A quantum dot of six unit cubes in two layers

Layer 1:
A · ·
B C D

Layer 2:
E · ·
F · ·

Layers are stacked along z, with x to the right and y up the page. Bound the lowest eigenvalue λ of the continuum −∇² in the union of A to F, with ψ = 0 on its surface. How much does λ rise when one cube is removed?

Bounds, including those on each rise, are rounded outwards (lower ones down, upper ones up). Gaps and rises come from the printed bounds.

Enlarging the dot lowers λ, so the enclosing 3×2×2 box gives λ ≥ π²(1/9 + 1/4 + 1/4) ≥ 6.031. The ball of the same volume 6, with a radius just under 1.1273, lies lower too (Faber–Krahn), so λ ≥ π²/1.1273² ≥ 7.766. Along a wall-to-wall chord of length ℓ, the kinetic energy is at least π²/ℓ² per unit probability. Summed over the axis-parallel chords through a point, 1/ℓ² is 1/9 + 1/4 + 1/4 = 11/18 in B; 1/4 + 1/4 + 1 = 3/2 in A, E and F; 1/9 + 1 + 1 = 19/9 in C and D. So λ ≥ 11π²/18 ≥ 6.031.

A plane section, which costs at least its own lowest level (certified separately), can replace two of the chords. Each cube then pays for its section and for the chord normal to it.

normal | sections and their lower bounds | a cheapest cube | λ ≥
x | ABEF 4.93; C, D 19.73 | B: 4.93 + π²/9 | 6.02
y | BCDF 9.35; AE 12.33 | B: 9.35 + π²/4 | 11.81
z | ABCD 9.35; EF 12.33 | A: 9.35 + π²/4 | 11.81

The inscribed 1×2×2 box ABEF gives λ ≤ 3π²/2 ≤ 14.81. A better trial state mixes the normalized ground states of two boxes, each extended by zero: u₁ on ABEF (1×2×2, level 14.81) and u₂ on BCD (3×1×1, level 20.84). Where they overlap, (∫uᵢuⱼ, ∫∇uᵢ·∇uⱼ) is (0.129, 0.779) for u₁u₂. These are rounded to the safe side, and ψ = 5u₁ + u₂ has ∫ψ² ≥ 27.29 and ∫|∇ψ|² ≤ 398.88, so λ ≤ 14.62.

Hersch's method gives each shared face its own number p, and adds p∫ψ² over that face to the energy on one side and −p∫ψ² on the other, which changes nothing in total. Each cube then separates into intervals with these Robin coefficients at their ends (∞ at walls), and λ is at least the lowest cube's level. The table gives each interval's two coefficients and its ground state, with rounded constants and coordinates measured within the cube, and adds up the exact levels, each rounded down.

cube | x ends: ground state | y | z | level ≥
A | (∞, ∞): sin(πx) | (−0.8, ∞): sin(0.759(1−y)) | (∞, 0.3): sin(1.74z) | 9.86 + 0.57 + 3.03 = 13.46
B | (∞, 2.5): sin(2.38x) | (∞, 0.8): sin(1.96y) | (∞, 0.8): sin(1.96z) | 5.66 + 3.83 + 3.83 = 13.32
C | (−2.5, 2.5): exp(−2.5x) | (∞, ∞): sin(πy) | (∞, ∞): sin(πz) | −6.25 + 9.86 + 9.86 = 13.47
D | (−2.5, ∞): sinh(2.46(1−x)) | (∞, ∞): sin(πy) | (∞, ∞): sin(πz) | −6.08 + 9.86 + 9.86 = 13.64
E | (∞, ∞): sin(πx) | (−0.3, ∞): sin(1.35(1−y)) | (−0.3, ∞): sin(1.35(1−z)) | 9.86 + 1.82 + 1.82 = 13.50
F | (∞, ∞): sin(πx) | (∞, 0.3): sin(1.74y) | (−0.8, ∞): sin(0.759(1−z)) | 9.86 + 3.03 + 0.57 = 13.46

Hence λ ≥ 13.32, set by B, which beats the planes' 11.81. Subdividing tightens this. Each row below uses the optimal p on its grid for the lower bound, and Rayleigh–Ritz with piecewise triquadratic functions for the upper one. Graded parts grow as 1:3:5 from both ends.

parts per side | numbers p | functions | lower | upper | gap/upper | time
1 | 6 | 13 | 13.43 | 14.37 | 6.5% | 10 ms
2 equal | 96 | 219 | 13.63 | 14.18 | 3.9% | 30 ms
4 equal | 960 | 2359 | 13.84 | 14.09 | 1.8% | 0.2 s
4 graded | 960 | 2359 | 13.90 | 14.08 | 1.3% | 0.2 s
6 graded | 3456 | 8723 | 13.976 | 14.057 | 0.58% | 1.3 s

Removing a cube can only raise λ. The same method encloses the new level, here for four of the cubes, favouring the well-occupied ones, beside the (uncertified) probability that each held before. Rises are measured from [13.976, 14.057].

removed | probability | lower | upper | rise
A | 22% | 18.12 | 18.43 | 28% to 32%
B, which cuts off CD | 36% | 19.33 | 19.54 | 37% to 40%
C, which cuts off D | 2.8% | 14.80 | 14.82 | 5.2% to 6.1%
E | 18% | 16.71 | 17.08 | 18% to 23%